Bazley's bounds for two particles on a sphere, with inverse-quartic repulsion

Two spin-½ fermions on the surface of a sphere in ℝ³ have H = −½(∇₁² + ∇₂²) + V, with V = 2/r⁴ along the chord r, for unit radius. E is the lowest level of symmetry ¹S, whose states are functions of r alone.

Bounds are rounded outwards (lower ones down, upper ones up); a tiny safety margin can shift even round values. Gaps come from the printed numbers.

Write the state as f(r) times the free state with orbital momenta 0 and 0. On f, H = K + V, and means ⟨…⟩ have the weight r on [0, 2]. Here Krᵏ = ¼k(k + 2) rᵏ − k² rᵏ⁻², so Kr² = −4 + 2r². ⟨Krᵏ⟩ = 0 gives ⟨r²⟩ = 2, ⟨r⁴⟩ = 16/3, ⟨r⁶⟩ = 16 and ⟨r⁸⟩ = 256/5.

K has eigenfunctions f₀ = 1 and f₁ = 1 − (1/2)r², at 0 and 2, and ⟨f₁²⟩ = ⟨1 − r² + (1/4)r⁴⟩ = 1 − 2 + 4/3 = 1/3. If P projects on the first n, Schwarz's inequality gives Bazley's V ≥ P(PV⁻¹P)⁻¹P. K plus this smaller operator is an n × n matrix with all other levels untouched, so its levels are lower bounds. V⁻¹ = r⁴/2 needs
⟨f₀|r⁴|f₀⟩ = ⟨r⁴⟩ = 16/3
⟨f₀|r⁴|f₁⟩ = ⟨r⁴ − (1/2)r⁶⟩ = 16/3 − 8 = −8/3
⟨f₁|r⁴|f₁⟩ = ⟨r⁴ − r⁶ + (1/4)r⁸⟩ = 16/3 − 16 + 64/5 = 32/15.
Normalized, V⁻¹ ≈ [[2.667, −2.309], [−2.309, 3.200]], which is inverted before rounding.
n = 1 gives the level 2/(16/3) ≈ 0.375 < 2, so E ≥ 0.375.
For n = 2, inverting and adding K gives [[1.000, 0.722], [0.722, 2.833]], with lowest eigenvalue 1.9165 − √(0.9165² + 0.722²) ≈ 0.750 < 6, so E ≥ 0.749.

Against the weight's r, ⟨r⁻⁴⟩ diverges, so first-order theory gives no upper bound. Here are the bounds on E, with gaps relative to V's shift of this level, about 0.847.
n | lower | below the final upper bound
1 | 0.375 | 56%
2 | 0.749 | 12%
4 | 0.8435 | 0.36%
8 | 0.8452 | 0.16%
16 | 0.8465695 | 0.00053%
32 | 0.846573944 | 4.3×10⁻⁶%
Inner projections and Rayleigh–Ritz on 24 powers of r, odd ones included and the trial ones starting at r² (0.29 s), give 0.8465739790 ≤ E ≤ 0.8465739806.